Pairing of 4 active electrons in levels of a periodic 4×6 tight-binding lattice: quasi-spin bounds

Above one frozen level, the model keeps five levels at ε = 0, 1, 2, 3, 4 (in model units), with room for Ω = 2, 2, 6, 2, 6 time-reversed pairs. All 4 electrons are paired (seniority 0). With p_j pairs in level j, and S₊ = Σ S_j₊ creating a pair in any state,
H = 2 p₂ + 4 p₃ + 6 p₄ + 8 p₅ − G S₊S₋, G = 0.2.
Bound the lowest energy E in this sector.

Bounds are rounded outwards (lower ones down, upper ones up), and the terms that go into them to the safe side. Gaps come from the printed numbers, unless stated otherwise.

The levels are quasi-spins 1, 1, 3, 1, 3, with S_j₊S_j₋ = p_j(Ω_j − p_j + 1). The Fermi sea p = (2, 0, 0, 0, 0) gives E ≤ 0 − 0.2·(2·1) = −0.4. The total quasi-spin is ≤ 9, so its Casimir gives S₊S₋ ≤ 2·17 = 34 and E ≥ 0 − 0.2·34 = −6.8. The state φ that attains 34 fills each level to 1/9, and has energy (1/9)·88 − 6.8 ≤ 2.978.

Schur complement. The state φ draws 2 of 18 places without replacement, so its energy variance is (2·16/17)·[560/18 − (88/18)²] ≤ 13.5716. Orthogonal to φ the quasi-spin is ≤ 8, so S₊S₋ ≤ 1·16 and H ≥ 0 − 0.2·16 = −3.2. With φ's energy rounded down, the lower root of (2.9777 − E)(−3.2 − E) = 13.5716 gives E ≥ −4.919.

Two-level pieces. Write H as a sum of four pieces, each with one step of the spectrum and a share of G, so that E is at least the sum of their minima. With q pairs above level k, a piece is tridiagonal in q, for two quasi-spins that Perron–Frobenius makes maximal.
k | piece | quasi-spins | q | lowest ≥
1 | 2 q − 0.098 S₊S₋ | 1, 8 | 0 to 2 | −0.7005
2 | 2 q − 0.086 S₊S₋ | 2, 7 | 0 to 2 | −1.0306
3 | 2 q − 0.014 S₊S₋ | 5, 4 | 0 to 2 | −0.2661
4 | 2 q − 0.002 S₊S₋ | 6, 3 | 0 to 2 | −0.0443
Piece 1 has diagonal (−0.196, 0.236, 1.06) and off-diagonal −0.098·(√32, √60). Shifted by 0.7005, its pivots are 0.505, 0.327, 5.6×10⁻⁵ > 0.
Piece 2 has diagonal (−0.516, 0.452, 1.764) and off-diagonal −0.086·(√84, √104). Shifted by 1.0306, its pivots are 0.515, 0.275, 0.00086 > 0.
Piece 3 has diagonal (−0.252, 1.748, 3.804) and off-diagonal −0.014·(12, √140). Shifted by 0.2661, its pivots are 0.0141, 0.0124, 1.9 > 0.
Summing all four, E ≥ −2.042.

Barta. No off-diagonal element of H is positive, so E is at least the least local energy Hψ/ψ of any ψ > 0. With the amplitude Π x_j^p_j on each placement of the 2 pairs, Hψ/ψ = Σ 2ε_j p_j − G[2 + (Σ p_j/x_j)(Σ (Ω_j − p_j) x_j)]. For x = 1, 0.3183, 0.1892, 0.1347, 0.1045, the five lowest of the 15 fillings p and the highest are
(0, 0, 2, 0, 0): 8 − 0.2·(2 + 10.5709·4.2898) ≥ −1.470
(0, 0, 0, 0, 2): 16 − 0.2·(2 + 19.1388·4.4592) ≥ −1.469
(2, 0, 0, 0, 0): 0 − 0.2·(2 + 2·2.6682) ≥ −1.468
(0, 2, 0, 0, 0): 4 − 0.2·(2 + 6.2834·4.0316) ≥ −1.467
(0, 0, 0, 2, 0): 12 − 0.2·(2 + 14.8479·4.3988) ≥ −1.463
(1, 0, 0, 0, 1): 8 − 0.2·(2 + 10.5694·3.5637) ≥ 0.066
So E ≥ −1.470.

Cauchy–Schwarz. With weights w = 0.285, 0.199, 0.299, 0.067, 0.15 of sum 1, S₊S₋ ≤ Σ S_j₊S_j₋/w_j, so H ≥ Σ f_j(p_j) with convex f_j:
f₁ = −(0.2/0.285) p(3 − p), increments −1.404, 0
f₂ = 2 p − (0.2/0.199) p(3 − p), increments −0.010, 2.000
f₃ = 4 p − (0.2/0.299) p(7 − p), increments −0.013, 1.324, 2.662, 4.000, 5.338, 6.676
f₄ = 6 p − (0.2/0.067) p(3 − p), increments 0.030, 6.000
f₅ = 8 p − (0.2/0.15) p(7 − p), increments 0, 2.667, 5.333, 8.000, 10.667, 13.333
The 2 smallest increments end at −0.013 (next: −0.010) and give p = (1, 0, 1, 0, 0), so E ≥ −1.4036 + 0 − 0.0134 + 0 + 0 ≥ −1.417.

The projected BCS state (S₁₊ + 0.27 S₂₊ + 0.15 S₃₊ + 0.1 S₄₊ + 0.078 S₅₊)²|0⟩/2! has a squared norm of about 1.72, the t² coefficient of (1 + t)² (1 + 0.0729 t)² (1 + 0.0225 t)⁶ (1 + 0.01 t)² (1 + 0.006084 t)⁶. It has ⟨p⟩ ≈ 1.55, 0.191, 0.181, 0.0270, 0.0493 and, from unrounded values, Σ 2ε_j⟨p_j⟩ ≤ 1.66451 and ⟨S₊S₋⟩ ≥ 14.20511, so E ≤ 1.66451 − 0.2·14.20511 ≤ −1.1765. Barta's least and greatest local energies Hψ/ψ for a converged ψ > 0 (15 components, 10 ms) give −1.1916 ≤ E ≤ −1.1915, with ⟨p⟩ ≈ 1.55, 0.192, 0.180, 0.0284, 0.0495. That upper bound is a gain of 0.7915 on the sea, of which this projected state misses 1.9%.

The column G = 0.2 gives the gap from each lower bound above to −1.1915, as a share of that gain. The other two use their own gains, and retuned, unrounded bounds.
method | G = 0.05 | G = 0.2 | G = 0.8 | time
Casimir | 7238% | 709% | 52% | <1 ms
Schur | 9208% | 471% | 6.3% | <1 ms
two-level pieces | 204% | 107% | 3.7% | 80 ms
Barta | 92% | 35% | 0.43% | 40 ms
Cauchy–Schwarz | 0.10% | 28% | 9.9% | 50 ms